Two qubits with XY exchange, and one mode with anisotropic coupling

With Pauli matrices X, Y, Z and an untruncated oscillator a, in units of a's quantum,
H = 0.25(Z₁ + Z₂) − 0.25(X₁X₂ + Y₁Y₂) + a†a + [(0.6(X₁ − X₂) − 0.3i(Y₁ − Y₂))a† + h.c.].
Bound the ground energy E from below, by sums of squares and by constraints on the ground state's moments.

Bounds are rounded outwards (lower ones down, upper ones up). Gaps and percentages come from the printed numbers, unless stated otherwise.

H is real and commutes with Z₁Z₂(−1)^(a†a) and the relabelling (2 → 1, 1 → 2, a → −a). A Ritz state with up to 12 quanta gives E ≤ −1.298254, which is S ≈ 0.798 below the uncoupled level at −0.500. Dropping the square A†A with A = 0.6(X₁ − X₂) − 0.3i(Y₁ − Y₂) + a leaves −0.9 − 0.11(Z₁ + Z₂) + 0.47X₁X₂ − 0.07Y₁Y₂, so E ≥ −1.4831, a gap of 0.23 S.

Any other squares A†A may be dropped too, if what remains acts on the qubits alone. Letting A combine a, a† and qubit operators of the same symmetry gives −1.3445, closing 75% of that gap. Further terms in A, the best pair first, with the runners-up in brackets:
X₁X₂a and X₁X₂a†: −1.3400, 77% closed (in their place, the pair with Y₁Y₂a would reach about −1.3402 and that with Z₁Z₂a −1.3422).
Y₁Y₂a and Y₁Y₂a†: −1.3364, 79% closed (in their place, the pair with Z₁Z₂a would reach about −1.3364 and that with (Z₁a + Z₂a) −1.3400).
(Z₁a + Z₂a) and (Z₁a† + Z₂a†): −1.3003, 99% closed (in their place, the pair with (i(X₁Y₂a + Y₁X₂a)) would reach about −1.3003 and that with Z₁Z₂a −1.3364).

Pruned and rounded, such a certificate is H = R + Σ Qᵢⱼvᵢ†vⱼ, with Q positive semidefinite and given by its lower triangle:
v = (X₁ − X₂, i(Y₁ − Y₂), X₁Z₂ − Z₁X₂, i(Y₁Z₂ − Z₁Y₂), a, a†),
Q = [0.362; −0.103, 0.124; −0.007, −0.071, 0.058; 0.021, 0.013, −0.016, 0.006; 0.562, −0.243, 0.053, 0.016, 0.947; 0.038, 0.057, −0.053, 0.016, 0, 0.053].
Expanding reproduces H's terms with oscillators, here up to adjoints and relabelling:
X₁a: 0.562 + 0.038 = 0.6
iY₁a: 0.243 + 0.057 = 0.3
a†a: 0.947 + 0.053 = 1
X₁Z₂a: 0.053 − 0.053 = 0
iY₁Z₂a: −0.016 + 0.016 = 0
What remains is R = −1.153 + 0.202X₁X₂ + 0.198Y₁Y₂ − 0.2Z₁Z₂, whose lowest eigenvalue gives E ≥ −1.357. This short version closes 68% of the first gap.

Allowing every A that is linear in the oscillator is the same as minimizing ⟨H⟩ over moments of degree 2 with all ⟨A†A⟩ ≥ 0, and gives −1.3003. An eigenstate also has ⟨[H, O]⟩ = 0, which that optimum violates. Of the most violated cases, these four gain most, with shares from unrounded bounds:
[H, X₁a] = −0.6 − 0.3Z₁ + 0.6X₁X₂ − 0.3iX₁Y₂ − X₁a + 0.5iY₁a + 0.5iZ₁Y₂a + 0.6(Z₁a² − Z₁a†a) has the mean 0.012. Imposed alone, it closes 4.9% of what is left.
[H, X₁Z₂a] = −0.6Z₂ − 0.3(X₁X₂ + Z₁Z₂) + 0.6iX₁Y₂ + 0.5iY₂a − X₁Z₂a + 0.5iY₁Z₂a + 0.6(X₁X₂a² − X₁X₂a†a + Z₁Z₂a² − Z₁Z₂a†a) + 1.2i(X₁Y₂a² + X₁Y₂a†a) has the mean −0.0052. Imposed alone, it closes under 1% of what is left.
[H, iY₁Z₂a] = −0.3Z₂ − 0.3iY₁X₂ − 0.6(Y₁Y₂ + Z₁Z₂) + 0.5X₂a + 0.5X₁Z₂a − iY₁Z₂a + 0.6i(Y₁X₂a² − Y₁X₂a†a) − 1.2(Y₁Y₂a² + Y₁Y₂a†a + Z₁Z₂a² + Z₁Z₂a†a) has the mean 0.012. Imposed alone, it closes under 1% of what is left.
[H, iY₁a] = −0.3 − 0.6Z₁ + 0.6iY₁X₂ + 0.3Y₁Y₂ + 0.5X₁a − iY₁a + 0.5Z₁X₂a − 1.2(Z₁a² + Z₁a†a) has the mean −0.0052. Imposed alone, it closes under 1% of what is left.
A ground state has ⟨O†[H, O]⟩ ≥ 0 as well, since O cannot lower its energy. One case limits the fourth moment:
O = a²: ⟨1.2(X₁a†²a − X₂a†²a) − 0.6i(Y₁a†²a − Y₂a†²a) + 2a†²a²⟩ ≤ 0.

In the table O runs over the products whose commutator fits the degree, and ⟨Oᵢ†[H, Oⱼ]⟩ is a positive matrix.
constraints | moments | lower bound | gap/S | time
degree 2: squares | 19 | −1.3003 | 0.0026 | 10 ms
and [H, O] | 19 | −1.3001 | 0.0023 | 20 ms
and O†[H, O] | 19 | −1.3001 | 0.0023 | 30 ms
degree 4: squares alone | 44 | −1.3003 | 0.0026 | 40 ms
and O†[H, O] for O = a² | 44 | −1.298350 | 1.2e-4 | 30 ms
and [H, O] | 44 | −1.298328 | 9.3e-5 | 30 ms
and O†[H, O] | 44 | −1.298294* | 5.0e-5 | 90 ms
*Proved, but the solver was too inaccurate to tell whether these constraints give more.
Squares of degree 4 alone gain nothing, as their quartic terms cannot cancel. The solver's residuals are bounded with the ground state's ‖aᵏψ‖ ≤ 1.8ᵏ, which follows from taking those powers for O. Maximizing ⟨H⟩ under the last row's constraints gives E ≤ −1.288 with no trial state.

With ⟨H⟩ held below the Ritz bound, the sixth row encloses these moments of the equal mixture of ground states:
moment | first row's optimum (uncertified) | proved
⟨Z₁⟩ | −0.078 | [−0.085, −0.083]
⟨X₁X₂⟩ | −0.944 | [−0.947, −0.945]
⟨Y₁Y₂⟩ | 0.077 | [0.088, 0.091]
⟨X₁a⟩ | −1.112 | [−1.111, −1.109]
⟨iY₁a⟩ | −0.121 | [−0.113, −0.110]
⟨a²⟩ | 1.263 | [1.263, 1.267]
⟨a†a⟩ | 1.337 | [1.326, 1.329]